Barta and Temple with polynomials for a quadratic-plus-quartic potential in a box

(a) A particle in the interval |x| < 1, with ψ = 0 on the boundary, has H = −d²/dx² + V with V = 2x⁴ − 20x² (ħ²/2m = 1). E₀ is its lowest energy. Enclose E₀.
(b) As in (a), with V = 20x⁴ − 20x².

Bounds are rounded outwards (lower ones down, upper ones up), the second level without V is rounded down, and energy variances are rounded up. Gaps and percentages come from the rounded numbers as printed.

(a) The ground state has no node, so work among even states. By symmetry all formulas are written for x > 0.

If ψ > 0 inside, Barta's inequality gives E₀ ≥ inf U, where U = Hψ/ψ.

For ψ = (1 − x²)(1 + 3x²/2) = 1 + x²/2 − 3x⁴/2, Hψ = −1 − 2x² − 8x⁴ + 31x⁶ − 3x⁸, and
  (1 − x)(1 + x)(2 + 3x²)(U + 3/2) = 1 − 5x²/2 − 41x⁴/2 + 62x⁶ − 6x⁸ = (x² − 3/10)²[x²(292/5 − 6x²) + 541/400] + (5491/400)(x² − 43/170)² ≥ 0
so E₀ ≥ −3/2 = −1.5.

For ψ = (1 − x²)(1 + 17x²/12 − 3x⁴/4) = 1 + 5x²/12 − 13x⁴/6 + 3x⁶/4, Hψ = −5/6 + 6x² − 173x⁴/6 + 265x⁶/6 − 58x⁸/3 + 3x¹⁰/2, and
  (1 − x)(1 + x)(12 + 17x² − 9x⁴)(U + 9/10) = 4/5 + 153x²/2 − 1847x⁴/5 + 5381x⁶/10 − 232x⁸ + 18x¹⁰ = (x² − 1/2)²[x²(1 − x²)(196 − 18x²) + 618x²/5 + 14/5] + (9/10)(x² − 1/3)² ≥ 0
so E₀ ≥ −9/10 = −0.9.

Without V the second level of this sector is 9π²/4 > 22. As
  V + 18 = 18 − 20x² + 2x⁴ = (1 − x²)(18 − 2x²) ≥ 0
H's second level is E₁ ≥ 22 − 18 = 4 = ρ. If E₁ ≥ ρ, then (H − E₀)(H − ρ) ≥ 0, so a state of mean energy η < ρ and variance σ² gives Temple's bounds η − σ²/(ρ − η) ≤ E₀ ≤ η.

For ψ = 1 − x², Hψ = 2 − 20x² + 22x⁴ − 2x⁶. Averaging over the normalized measure, ⟨xⁿ⟩ = 1/(n + 1). Then
  ‖ψ‖² = ⟨1 − 2x² + x⁴⟩ = 1 − 2/3 + 1/5 = 8/15
  (ψ, Hψ) = ⟨2 − 22x² + 42x⁴ − 24x⁶ + 2x⁸⟩ = 2 − 22/3 + 42/5 − 24/7 + 2/9 = −44/315
  ‖Hψ‖² = ⟨4 − 80x² + 488x⁴ − 888x⁶ + 564x⁸ − 88x¹⁰ + 4x¹²⟩ = 4 − 80/3 + 488/5 − 888/7 + 188/3 − 8 + 4/13 = 1388/455
so η = (−44/315)/(8/15) = −11/42 and σ² = (1388/455)/(8/15) − (11/42)² < 5.66. Thus E₀ ≥ −11/42 − 5.66/(4 + 11/42) > −1.59.

So −0.90 ≤ E₀ ≤ −0.26, a gap of 21% of the kinetic energy (3.08). Numerically (uncertified) E₀ ≈ −0.582. On the same scale the lower bounds −1.50, −0.90 and −1.59 miss it by 30%, 10% and 33%, and the upper by 10%.

(b) For ψ = (1 − x²)(1 + x²) = 1 − x⁴, Hψ = −8x² + 20x⁴ + 20x⁶ − 20x⁸, and
  (1 − x)(1 + x)(1 + x²)(U + 4/5) = 4/5 − 8x² + 96x⁴/5 + 20x⁶ − 20x⁸ = (x² − 1/5)²[(1 − x²)(8 + 20x²) + 57/5] + (27/5)(x² − 1/15)² ≥ 0
so E₀ ≥ −4/5 = −0.8.

For ψ = (1 − x²)(1 + x² − 2x⁴/3) = 1 − 5x⁴/3 + 2x⁶/3, Hψ = 100x⁶/3 − 140x⁸/3 + 40x¹⁰/3, and
  (3 + 3x² − 2x⁴)U = 100x⁶ − 40x⁸ = x⁶(100 − 40x²) ≥ 0
so E₀ ≥ 0.

As
  V + 5 = 5 − 20x² + 20x⁴ = 20(x² − 1/2)² ≥ 0
H's second level is E₁ ≥ 22 − 5 = 17 = ρ.

For ψ = 1 − x², (H − 1)ψ = 1 − 19x² + 40x⁴ − 20x⁶. Averaging over the normalized measure, ⟨xⁿ⟩ = 1/(n + 1). Then
  ‖ψ‖² = ⟨1 − 2x² + x⁴⟩ = 1 − 2/3 + 1/5 = 8/15
  (ψ, (H − 1)ψ) = ⟨1 − 20x² + 59x⁴ − 60x⁶ + 20x⁸⟩ = 1 − 20/3 + 59/5 − 60/7 + 20/9 = −68/315
  ‖(H − 1)ψ‖² = ⟨1 − 38x² + 441x⁴ − 1560x⁶ + 2360x⁸ − 1600x¹⁰ + 400x¹²⟩ = 1 − 38/3 + 441/5 − 1560/7 + 2360/9 − 1600/11 + 400/13 = 54644/45045
so η = 1 + (−68/315)/(8/15) = 25/42 and σ² = (54644/45045)/(8/15) − (17/42)² < 2.12. Thus E₀ ≥ 25/42 − 2.12/(17 − 25/42) = 6361/13650 > 0.466.

So 0.466 ≤ E₀ ≤ 0.596, a gap of 5.0% of the kinetic energy (2.61). Numerically (uncertified) E₀ ≈ 0.5401. On the same scale the lower bounds −0.800, 0.000 and 0.466 miss it by 51%, 21% and 2.8%, and the upper by 2.1%.